Weighted clusters for a compass–Heisenberg-type model on the tungsten carbide net, J = −0.3

Spins 1/2 with Pauli matrices σ = (X, Y, Z) sit on the infinite tungsten carbide net (trigonal-prismatic sites). Its 3D cell has two sites (A1, A2), and A2(0,0,−1) is A2 shifted by (0,0,−1) cells. Each cell's six bonds are equivalent, with K = 1: x-bonds A1–A2, A1–A2(0,0,−1); y-bonds A1–A2(−1,0,0), A1–A2(−1,0,−1); z-bonds A1–A2(0,1,0), A1–A2(0,1,−1).
H = Σ K σᵞᵢσᵞⱼ + J Σ σᵢ·σⱼ counts each bond once, with J = −0.3. Here γ is the bond's own axis. Bound the ground-state energy per site, e.

Bounds are rounded outwards (lower ones down, upper ones up). Unless stated otherwise, gaps and percentages come from the printed numbers.

Let k be the mean of ⟨σᵞσᵞ⟩ over the bonds and c that of ⟨σ·σ⟩ over the bonds. Then e = 3k − 0.9 c. A symmetry that permutes the bonds' axes permutes X, Y and Z with them, by a rotation that includes time reversal if the permutation is odd. One bond is diagonal in Bell states, with levels −0.1, −1.3, 0.7, 0.7. Term by term, e ≥ −3 × 1.3 = −3.9000.

Any state bounds e from above. These repeat a unit along the given cell vectors, perhaps with commuting or disjoint gates on top, so that interval arithmetic can evaluate them on the infinite lattice.
optimized unit | repeated by | e ≤
four unentangled spins | (1,2,0) (1,0,0) (0,0,1) | −1.3 + 10⁻⁶
four spins with 12 commuting gates exp(−iθSᶻSᶻ), one a bond, in local axes | (1,2,0) (1,0,0) (0,0,1) | −1.5388
one 16-site cluster | (2,0,0) (1,2,0) (0,0,2) | −1.4383
one 12-site cluster joined by three 4-site gates | (2,0,−1) (1,2,0) (1,0,1) | −1.5148

For Anderson's cluster bound, spread one cell's total couplings, 6 for k and −1.8 for c, over the matching terms in a cluster, to make an operator W. Averaged over its symmetry copies, ⟨W⟩ = 2e in the ground state, so e ≥ λ/2 for its lowest eigenvalue λ. The weights can be tuned, and other terms added with weights that cancel over equivalent places, since neither changes that average. These are six of 48 clusters tried with tuned weights, each the best trade-off of bound and simplicity in its size range, except IV, picked as a weaker contrast:
I, A1 with four of its six neighbours: A1, A2(0,0,−1), A2(−1,0,−1), A2(0,1,−1), A2
II, A1 with its six neighbours: A1, A2, A2(−1,0,0), A2(0,1,0), A2(0,0,−1), A2(−1,0,−1), A2(0,1,−1)
III, A1 with its six neighbours and two further sites: A1, A2, A2(−1,0,0), A2(0,1,0), A2(0,0,−1), A2(−1,0,−1), A2(0,1,−1), A1(0,0,1), A1(0,0,−1)
IV, a square with four of its 15 neighbours and one further site: A1, A2, A1(1,0,0), A2(0,0,−1), A2(0,1,0), A2(1,1,0), A2(0,1,−1), A2(1,1,−1), A1(1,1,0)
V, a bond with eight of its ten neighbours and one further site: A1, A2, A1(0,0,1), A2(−1,0,0), A2(0,1,0), A2(0,0,−1), A1(1,0,0), A1(0,−1,0), A1(0,0,−1), A2(−1,0,−1), A2(0,1,−1)
VI, A1 with its six neighbours and six further sites: A1, A2, A2(−1,0,0), A2(0,1,0), A2(0,0,−1), A2(−1,0,−1), A2(0,1,−1), A1(1,0,0), A1(−1,0,0), A1(0,1,0), A1(0,−1,0), A1(1,1,0), A1(−1,−1,0)

The table has certified lower bounds on e, with the number of free weights in brackets. The gap is from a row's best bound to the best trial state's energy, relative to that energy's magnitude, 1.5388.
cluster | sites | bonds | equal weights | tuned weights | added pair terms | added four-site terms | gap | seconds
I | 5 | 4 | −2.0354 | −1.9738 (4) | −1.9563 (12) | −1.9502 (19) | 27% | <0.1
II | 7 | 6 | −1.7859 | none free | −1.7436 (1) | none free | 13% | <0.1
III | 9 | 12 | −1.9282 | −1.7714 (2) | −1.7420 (5) | −1.7417 (13) | 13% | 0.6
IV | 9 | 12 | −1.9202 | none free | −1.8766 (4) | −1.8741 (26) | 22% | 0.6
V | 11 | 16 | −1.9578 | −1.7675 (8) | −1.7362 (40) | not run | 13% | 15
VI | 13 | 18 | −2.0642 | −1.7599 (2) | −1.7203 (14) | not run | 12% | 19
On VI, tuned weights close 58% of the gap from −2.0642 and added pair terms 7.5%. The 7 sites of II beat the 9 of IV by 0.1305.

Number the sites of V from 1 to 11. Each row's terms share its weight evenly.
for | terms | equal weight | mean in a ground state of that W | tuned weight
k | 1–2, 1–6 | 0.75 | −0.321 | 1.998
k | 1–4, 1–5, 1–10, 1–11 | 1.5 | −0.512 | 3.824
k | 2–3, 6–9 | 0.75 | −0.344 | 0.008
k | 2–7, 2–8, 6–7, 6–8 | 1.5 | −0.608 | 0.22
k | 3–4, 3–5, 9–10, 9–11 | 1.5 | −0.646 | −0.05
c | 1–2, 1–6 | −0.225 | 0.400 | −0.505
c | 1–4, 1–5, 1–10, 1–11 | −0.45 | 0.296 | −1.069
c | 2–3, 6–9 | −0.225 | 0.393 | −0.071
c | 2–7, 2–8, 6–7, 6–8 | −0.45 | 0.504 | −0.046
c | 3–4, 3–5, 9–10, 9–11 | −0.45 | 0.509 | −0.109
Equal weights let k be −0.646 on 3–4 but −0.321 on the equivalent 1–2. Tuning gives these two terms the weights −0.013 and 1.0, and both means become −0.491 in a mixture of the tuned W's lowest states. With these rounded weights, interval Cholesky factorization proves W ≥ −3.5350, so e ≥ −1.7675.

That optimum still tells apart operators that the lattice makes equivalent. Added terms equalize the sets (a), (b) and (c) in turn, each the best of up to four tried, using 16 of the 32 further free weights.
set | added terms | mean just before its turn | weight
(a) | X₁X₃, X₁X₉ | 0.330 | −0.316
(a) | Y₁Y₃, Y₁Y₉, Z₁Z₃, Z₁Z₉ | 0.315 | −0.592
(a) | X₂X₆ | 0.496 | 0.28
(a) | Y₂Y₆, Z₂Z₆ | 0.249 | 0.258
(a) | X₄X₁₀, X₅X₁₁ | 0.229 | 0.012
(a) | Y₄Y₁₀, Z₅Z₁₁ | 0.529 | 0.341
(a) | Y₅Y₁₁, Z₄Z₁₀ | 0.241 | 0.017
(b) | Y₁Y₈, Z₁Z₇ | 0.318 | 0.117
(b) | Y₂Y₅, Y₆Y₁₁, Z₂Z₄, Z₆Z₁₀ | 0.291 | −0.06
(b) | X₄X₅, X₁₀X₁₁ | 0.290 | −0.056
(b) | X₇X₈ | 0.317 | −0.001
(c) | Y₁Y₂, Y₁Y₆, Z₁Z₂, Z₁Z₆ | 0.436 | −0.002
(c) | X₁X₄, X₁X₅, X₁X₁₀, X₁X₁₁ | 0.436 | 0.069
(c) | Y₁Y₅, Y₁Y₁₁, Z₁Z₄, Z₁Z₁₀ | 0.436 | −0.062
(c) | Y₂Y₃, Y₆Y₉, Z₂Z₃, Z₆Z₉ | 0.436 | 0
(c) | X₂X₇, X₆X₇, X₂X₈, X₆X₈ | 0.460 | 0.042
(c) | Y₂Y₈, Y₆Y₈, Z₂Z₇, Z₆Z₇ | 0.412 | −0.052
(c) | X₃X₄, X₃X₅, X₉X₁₀, X₉X₁₁ | 0.436 | −0.016
(c) | Y₃Y₅, Y₉Y₁₁, Z₃Z₄, Z₉Z₁₀ | 0.436 | 0.021
The ten earlier weights are now 1.987, 3.917, 0.017, 0.043, 0.036, −0.607, −1.207, 0.007, −0.042, 0.049. With this rounding, W ≥ −3.4817, so e ≥ −1.7409, a gain of 0.0266. With unrounded weights, the three steps bring 96%, 1% and 3% of the gain. The table's −1.7362 comes from a separate certificate, with all 40 free weights tuned to seven decimals.

The best lower bound is the table's entry for VI with added pair terms, whose certificate isn't printed. So −1.7203 ≤ e ≤ −1.5388, which is 0.2388 to 0.4203 below the unentangled state's −1.3. Diagonalizing 16 sites with periods (2,0,0) (1,2,0) (0,0,2) gives an uncertified −1.5859.
uncertified mean | optimum of cluster VI | best trial state | difference × coefficient in e
k | −0.4483 | −0.4007 | 0.1428
c | 0.4170 | 0.3742 | 0.0385
The last column adds up to 0.1813, which differs from cluster VI's gap of 0.1815 owing to rounding.

Retuning cluster V, without added terms, at other values of J gives these bounds, beside its uncertified means:
J | e ≥ | k | c
−0.9 | −2.6562 | −0.31 | 0.63
−0.7 | −2.2992 | −0.38 | 0.55
−0.5 | −2.0001 | −0.44 | 0.44
−0.1 | −1.6062 | −0.52 | 0.20
0.1 | −1.9159 | −0.52 | −1.22
0.5 | −3.4411 | −0.50 | −1.30
Used as a trial state at another J, the original ground state has energy e + (3c)(J + 0.3), which can't be below that row's bound. Since e ≤ −1.5388, J = −0.1 gives c ≥ (−1.6062 + 1.5388)/0.6 ≥ −0.113 and J = −0.9 gives c ≤ (−2.6562 + 1.5388)/(−1.8) ≤ 0.621.